Relaxation rate of a facilitated spin chain with a softened constraint

In equilibrium the sites of an infinite chain independently hold 0 or 1, with probabilities 1/5 and 4/5. Site i is redrawn at rate 1 if at least one of the sets {i − 2, i − 1}, {i − 1, i + 1} and {i + 1, i + 2} holds only 1's, and at rate 1/10 otherwise. Bound the generator's gap Δ.

All bounds are rounded outwards (lower ones down, upper ones up). The percentage width comes from the printed bounds, as does the percentage after “at least”, which is rounded down.

Minus the generator is H = Σhᵢ, where hᵢ = g(1 − average over site i), and the rate g depends on the context, which is written with a dot for that site. Comparison with independent sites gives Δ ≥ 1/10.

On 2 free sites (in parentheses) between fixed ones, the nonzero blocks of H are
00(00,01,10,11)00 (and 3 more with this spectrum): [[8,−4,−4,0], [−1,5,0,−4], [−1,0,5,−4], [0,−1,−1,2]]/50, eigenvalues 0, 1/10 (×2), 1/5
00(00,01,10,11)10 (and 4 more with this spectrum): [[8,−4,−4,0], [−1,41,0,−40], [−1,0,41,−40], [0,−10,−10,20]]/50, characteristic polynomial x(50x − 41)(50x² − 69x + 10), eigenvalues 0, 0.165, 41/50, 1.22
00(00,01,10,11)11 (and 5 more with this spectrum): [[44,−40,−4,0], [−10,50,0,−40], [−1,0,41,−40], [0,−10,−10,20]]/50, characteristic polynomial x(x − 1)(50x² − 105x + 46), eigenvalues 0, (21 − √73)/20, 1, (21 + √73)/20
11(00,01,10,11)11: [[8,−4,−4,0], [−1,5,0,−4], [−1,0,5,−4], [0,−1,−1,2]]/5, eigenvalues 0, 1 (×2), 2

On 3 free sites, the slowest blocks of H are
00(000,001,010,011,100,101,110,111)00 (and 3 more with this spectrum): [[12,−4,−4,0,−4,0,0,0], [−1,9,0,−4,0,−4,0,0], [−1,0,9,−4,0,0,−4,0], [0,−1,−1,42,0,0,0,−40], [−1,0,0,0,9,−4,−4,0], [0,−1,0,0,−1,42,0,−40], [0,0,−1,0,−1,0,42,−40], [0,0,0,−10,0,−10,−10,30]]/50, characteristic polynomial x(1250x² − 1275x + 187)²(1250x³ − 2325x² + 826x − 75), eigenvalues 0, 0.146, 0.178 (×2), 0.288, 0.842 (×2), …
00(000,001,010,011,100,101,110,111)10 (and 3 more with this spectrum): [[12,−4,−4,0,−4,0,0,0], [−1,45,0,−40,0,−4,0,0], [−1,0,45,−40,0,0,−4,0], [0,−10,−10,60,0,0,0,−40], [−1,0,0,0,9,−4,−4,0], [0,−1,0,0,−1,42,0,−40], [0,0,−1,0,−1,0,42,−40], [0,0,0,−10,0,−10,−10,30]]/50, characteristic polynomial x(50x − 41)(25x − 23)(50x² − 69x + 10)(1250x³ − 3225x² + 1960x − 309), eigenvalues 0, 0.165, 0.252, 0.553, 41/50, …

A short certificate, checked exactly, is M = 0.5{h₁,h₂} + 0.5{h₂,h₃} + {h₁,h₃} + ΣᵢΣ_P aᵢ(P) g(P) Pᵢ ≥ 0, where h = Σg(P) P, with one projector P for each context:
context | g | a₁, a₂, a₃ | g − Σa
00·00 | 1/10 | −0.05, 0, −0.04 | 0.19
00·01 | 1/10 | 0.05, −0.05, −0.09 | 0.19
00·10 | 1/10 | −0.05, −0.05, 0.01 | 0.19
00·11, 10·11 | 1 | 0.55, 0.2, 0.06 | 0.19
01·00 | 1/10 | 0, −0.05, −0.04 | 0.19
01·01 | 1/10 | −0.1, 0.03, −0.02 | 0.19
01·10 | 1 | 0.2, 0.4, 0.21 | 0.19
01·11 | 1 | 0.4, 0.28, 0.13 | 0.19
10·00 | 1/10 | −0.05, −0.06, 0.02 | 0.19
10·01 | 1/10 | 0, −0.2, 0.11 | 0.19
10·10 | 1/10 | −0.05, 0.05, −0.09 | 0.19
11·00 | 1 | 0, 0.25, 0.56 | 0.19
11·01 | 1 | 0.1, 0.2, 0.51 | 0.19
11·10 | 1 | 0.15, 0.3, 0.36 | 0.19
11·11 | 1 | 0.35, 0.15, 0.31 | 0.19
The anticommutators have total weight 1 at each distance up to 2, as in H², and farther terms commute and have products ≥ 0. So the translates of M add up to at most H² − 0.19H, and Δ ≥ 0.19.

Upper bounds. A test function Σₓe^(ikx)uₓ gives Δ ≤ f/S, its Dirichlet form over its variance, per site. Below, [w] is 1 where the string w occurs and 0 elsewhere. For u = [000] at k = 0, f sums probability × rate × |change|² over one direction of each move that contributes: 00(1→0)00 4/3125 × 1/50 × 9; 00(1→0)01 16/3125 × 1/50 × 4; 00(1→0)10 16/3125 × 1/50 × 1; 00(1→0)11 64/3125 × 1/5 × 1; 10(1→0)00 16/3125 × 1/50 × 4; 10(1→0)01 64/3125 × 1/50 × 1; 01(1→0)00 16/3125 × 1/50 × 1; 11(1→0)00 64/3125 × 1/5 × 1. S is the Fourier sum of the covariances at all distances, and both come from unrounded values. The best few distinct bounds from each length of string, with k the best multiple of π/2 or π/3 for each u:
u | mean | covariance at distance 0, 1, … | k | S | f | Δ ≤
[0] | 1/5 | 4/25 | 0 | 4/25 | 0.145 | 0.907
[00] | 1/25 | 24/625, 4/625 | 0 | 32/625 | 696/15625 | 87/100
[01] | 4/25 | 84/625, −16/625 | π | 116/625 | 0.187 | 1.01
[000] | 1/125 | 124/15625, 24/15625, 4/15625 | 0 | 36/3125 | 154/15625 | 77/90
[101] | 16/125 | 0.112, −256/15625, 64/15625 | π | 2384/15625 | 10768/78125 | 673/745
[0000] | 1/625 | 0.00160, 0.000317, 24/390625, 4/390625 | 0 | 928/390625 | 4224/1953125 | 132/145
[00000] | 1/3125 | 0.000320, 0.0000639, 0.0000127, 2.46×10⁻⁶, … | 0 | 0.000479 | 0.000471 | 0.984
[000000] | 1/15625 | 0.0000640, 0.0000128, 2.56×10⁻⁶, 5.08×10⁻⁷, … | 0 | 0.0000959 | 0.000102 | 1.07
Optimizing u on 2, 3, 7, 9 sites (2, 4, 64, 256 parameters, 0.6 s) gives Δ ≤ 0.800, 0.708, 0.573, 0.567 at k = 0.

Lower bounds. Let εₘ be the least nonzero level of m consecutive terms with the worst fixed boundary. Terms more than 2 apart commute, so their products are ≥ 0, and ‖h‖ ≤ 1. Squaring the block and adding its translates, as Knabe did, then gives Δ ≥ (mεₘ − 2²)/(m − 2), which no length below makes positive. More flexibly, a semidefinite program makes Σᵢⱼhᵢhⱼ/(m − |i − j|) − γΣhᵢ/m + Y⊗1 − 1⊗Y ≥ 0 on the block, where Y acts on the excited states of m − 1 terms, within each class of strings that they connect. Over all translates Y cancels and only distant products are missing, so H² ≥ γH and Δ ≥ γ.
m | largest matrix | εₘ ≥ | that boundary | unknowns in Y | γ | seconds
3 | 8 | 0.1463 | 00…00 | 96 | 0.213 | 0.08
4 | 16 | 0.1635 | 00…00 | 448 | 0.335 | 0.1
5 | 32 | 0.2142 | 00…00 | 1920 | 0.428 | 2
6 | 64 | 0.2646 | 00…00 | 7936 | 0.492 | 64
7 | 128 | 0.2967 | 00…00 | – | not run | 0.1
8 | 256 | 0.3358 | 00…00 | – | not run | 0.6

What mattered at m = 5. Each version of that inequality is limited by a worst block state (uncertified), whose products at distance 0, 1, … add up to about the best γ, in units of its energy. With Y = 0 it has 12, 22, 32, 22, 12% of its energy on successive terms (averaged over degenerate states), whereas Y forces equal shares.
version | % of its energy in the leading contexts | products by distance | γ
Y = 0 | 00·10: 15, 01·00: 15, 10·01: 9, 01·01: 9, the rest: 52 | 0.310, −0.043, −0.060, 0.038, 0.002 | 0.246
no products beyond distance 2 | 01·01: 23, 10·10: 23, 00·10: 11, 01·00: 11, the rest: 32 | 0.162, 0.024, 0.034 | 0.219
full | 01·01: 12, 10·10: 12, 00·10: 12, 01·00: 12, the rest: 53 (100% in all before rounding) | 0.312, −0.055, −0.015, 0.114, 0.073 | 0.428

So 0.492 ≤ Δ ≤ 0.567, a width of 13% of the upper bound. The level ε₈ ≤ 0.3359, with 5, 14, 19, 12, 12, 19, 14, 5% of its energy on successive terms (averaged over its degenerate states), lies at least 31% below Δ: the ends put it inside the bulk gap.